Four spins coupled to three boson modes

X and Z are Pauli matrices, a string is a product of them, and a₁, a₂ and a₃ annihilate bosons. Enclose the lowest eigenvalue E₀ of
  (a) H = −2Z₁Z₂ + Z₁Z₃ − X₁ − 3X₂ − 2X₃ − X₄ + a₁†a₁ + (a₁ + a₁†)(Z₁ + Z₂ + Z₄) + 4a₂†a₂ + (a₂ + a₂†)(−Z₁ + Z₃ + Z₄) + a₃†a₃ + (a₃ + a₃†)(Z₃ + 2Z₄)
  (b) H = −Z₁Z₂ − Z₁Z₃ − 4X₁ − 3X₂ − 3X₃ − 4X₄ + 4a₁†a₁ + (a₁ + a₁†)(Z₁ + 2Z₂ + 2Z₄) + a₂†a₂ + (a₂ + a₂†)(Z₁ + Z₃ + 2Z₄) + a₃†a₃ + (a₃ + a₃†)(Z₃ + Z₄)
  (c) H = Z₁Z₂ − 2Z₁Z₃ − 3X₁ − 4X₂ − 2X₃ − 3X₄ + a₁†a₁ + (a₁ + a₁†)(Z₁ + Z₂ + 2Z₄) + a₂†a₂ + (a₂ + a₂†)(2Z₁ + Z₃ + Z₄) + 4a₃†a₃ + (a₃ + a₃†)(Z₃ + Z₄)

Bounds are rounded outwards (lower ones down, upper ones up). Percentages come from the rounded numbers as printed.

(a) A mode of frequency ω that couples to a spin operator Q has ωa†a + (a + a†)Q = ω(a + Q/ω)†(a + Q/ω) − Q²/ω. The first term is nonnegative, and is dropped. Here Q²/ω is
  (Z₁ + Z₂ + Z₄)²/1 = 3 + 2Z₁Z₂ + 2Z₁Z₄ + 2Z₂Z₄, for a₁
  (−Z₁ + Z₃ + Z₄)²/4 = 3/4 − (1/2)Z₁Z₃ − (1/2)Z₁Z₄ + (1/2)Z₃Z₄, for a₂
  (Z₃ + 2Z₄)²/1 = 5 + 4Z₃Z₄, for a₃
so H ≥ −35/4 + K, with K = −4Z₁Z₂ + (3/2)Z₁Z₃ − X₁ − 3X₂ − 2X₃ − X₄ − (3/2)Z₁Z₄ − 2Z₂Z₄ − (9/2)Z₃Z₄. On any set of mutually anticommuting strings P, Σ⟨P⟩² ≤ 1, because the operator Σ⟨P⟩P has the mean Σ⟨P⟩² and squares to that same number. These inequalities can be added with weights. The weighted sets
  8 × {Z₁Z₂, X₂}
  3 × {Z₁Z₃, X₁}
  3 × {X₄, Z₁Z₄}
  4 × {X₂, Z₂Z₄}
  8 × {X₃, Z₃Z₄}
  1 × {X₄, Z₃Z₄}
add up to 8⟨Z₁Z₂⟩² + 3⟨Z₁Z₃⟩² + 3⟨X₁⟩² + 12⟨X₂⟩² + 8⟨X₃⟩² + 4⟨X₄⟩² + 3⟨Z₁Z₄⟩² + 4⟨Z₂Z₄⟩² + 9⟨Z₃Z₄⟩² ≤ 27. By Cauchy–Schwarz, with each squared coupling divided by its coefficient in that sum,
  ⟨K⟩² ≤ 27·(16/8 + (9/4)/3 + 1/3 + 9/12 + 4/8 + 1/4 + (9/4)/3 + 4/4 + (81/4)/9) = 927/4,
so E₀ ≥ −35/4 − 3√103/2 ≥ −23.9734.

For an upper bound, give the spins (⟨Z⟩, ⟨X⟩) = (0.96, 0.28), (0.96, 0.28), (0.96, 0.28), (1, 0), so that ⟨Q⟩ is 2.92 for a₁, 1 for a₂ and 2.96 for a₃. A coherent state with a = −⟨Q⟩/ω adds −⟨Q⟩²/ω, and ⟨H⟩ = −2·0.96·0.96 + 0.96·0.96 − 0.28 − 3·0.28 − 2·0.28 − 8.5264 − 0.25 − 8.7616 = −20.1396.

Hence −23.9734 ≤ E₀ ≤ −20.1396, a gap of 19% of the trial energy's depth below the mean over all spin states with no bosons (at 0).

(b) Here Q²/ω is
  (Z₁ + 2Z₂ + 2Z₄)²/4 = 9/4 + Z₁Z₂ + Z₁Z₄ + 2Z₂Z₄, for a₁
  (Z₁ + Z₃ + 2Z₄)²/1 = 6 + 2Z₁Z₃ + 4Z₁Z₄ + 4Z₃Z₄, for a₂
  (Z₃ + Z₄)²/1 = 2 + 2Z₃Z₄, for a₃
so H ≥ −41/4 + K, with K = −2Z₁Z₂ − 3Z₁Z₃ − 4X₁ − 3X₂ − 3X₃ − 4X₄ − 5Z₁Z₄ − 2Z₂Z₄ − 6Z₃Z₄. The weighted sets
  2 × {Z₁Z₂, X₂}
  3 × {Z₁Z₃, X₁}
  2 × {X₁, Z₁Z₄}
  3 × {X₄, Z₁Z₄}
  2 × {X₂, Z₂Z₄}
  4 × {X₃, Z₃Z₄}
  2 × {X₄, Z₃Z₄}
add up to 2⟨Z₁Z₂⟩² + 3⟨Z₁Z₃⟩² + 5⟨X₁⟩² + 4⟨X₂⟩² + 4⟨X₃⟩² + 5⟨X₄⟩² + 5⟨Z₁Z₄⟩² + 2⟨Z₂Z₄⟩² + 6⟨Z₃Z₄⟩² ≤ 18. By Cauchy–Schwarz,
  ⟨K⟩² ≤ 18·(4/2 + 9/3 + 16/5 + 9/4 + 9/4 + 16/5 + 25/5 + 4/2 + 36/6) = 2601/5,
so E₀ ≥ −41/4 − 51√5/5 ≥ −33.0579.

For an upper bound, give the spins (⟨Z⟩, ⟨X⟩) = (−0.96, 0.28), (−0.8, 0.6), (−0.96, 0.28), (−0.96, 0.28), so that ⟨Q⟩ is −4.48 for a₁, −3.84 for a₂ and −1.92 for a₃. Then ⟨H⟩ = −(−0.96)·(−0.8) − (−0.96)·(−0.96) − 4·0.28 − 3·0.6 − 3·0.28 − 4·0.28 − 0.25·20.0704 − 14.7456 − 3.6864 = −30.0192.

Hence −33.0579 ≤ E₀ ≤ −30.0192, a gap of 10% of the trial energy's depth below the mean over all spin states with no bosons (at 0).

(c) Here Q²/ω is
  (Z₁ + Z₂ + 2Z₄)²/1 = 6 + 2Z₁Z₂ + 4Z₁Z₄ + 4Z₂Z₄, for a₁
  (2Z₁ + Z₃ + Z₄)²/1 = 6 + 4Z₁Z₃ + 4Z₁Z₄ + 2Z₃Z₄, for a₂
  (Z₃ + Z₄)²/4 = 1/2 + (1/2)Z₃Z₄, for a₃
so H ≥ −25/2 + K, with K = −Z₁Z₂ − 6Z₁Z₃ − 3X₁ − 4X₂ − 2X₃ − 3X₄ − 8Z₁Z₄ − 4Z₂Z₄ − (5/2)Z₃Z₄. The weighted sets
  1 × {Z₁Z₂, X₂}
  4 × {Z₁Z₃, X₁}
  1 × {Z₁Z₃, X₃}
  1 × {X₁, Z₁Z₄}
  5 × {X₄, Z₁Z₄}
  4 × {X₂, Z₂Z₄}
  2 × {X₃, Z₃Z₄}
add up to ⟨Z₁Z₂⟩² + 5⟨Z₁Z₃⟩² + 5⟨X₁⟩² + 5⟨X₂⟩² + 3⟨X₃⟩² + 5⟨X₄⟩² + 6⟨Z₁Z₄⟩² + 4⟨Z₂Z₄⟩² + 2⟨Z₃Z₄⟩² ≤ 18. By Cauchy–Schwarz,
  ⟨K⟩² ≤ 18·(1 + 36/5 + 9/5 + 16/5 + 4/3 + 9/5 + 64/6 + 16/4 + (25/4)/2) = 2457/4,
so E₀ ≥ −25/2 − 3√273/2 ≥ −37.2841.

For an upper bound, give the spins (⟨Z⟩, ⟨X⟩) = (1, 0), (0.8, 0.6), (0.96, 0.28), (1, 0), so that ⟨Q⟩ is 3.8 for a₁, 3.96 for a₂ and 1.96 for a₃. Then ⟨H⟩ = 0.8 − 2·0.96 − 4·0.6 − 2·0.28 − 14.44 − 15.6816 − 0.25·3.8416 = −35.162.

Hence −37.2841 ≤ E₀ ≤ −35.162, a gap of 6.0% of the trial energy's depth below the mean over all spin states with no bosons (at 0).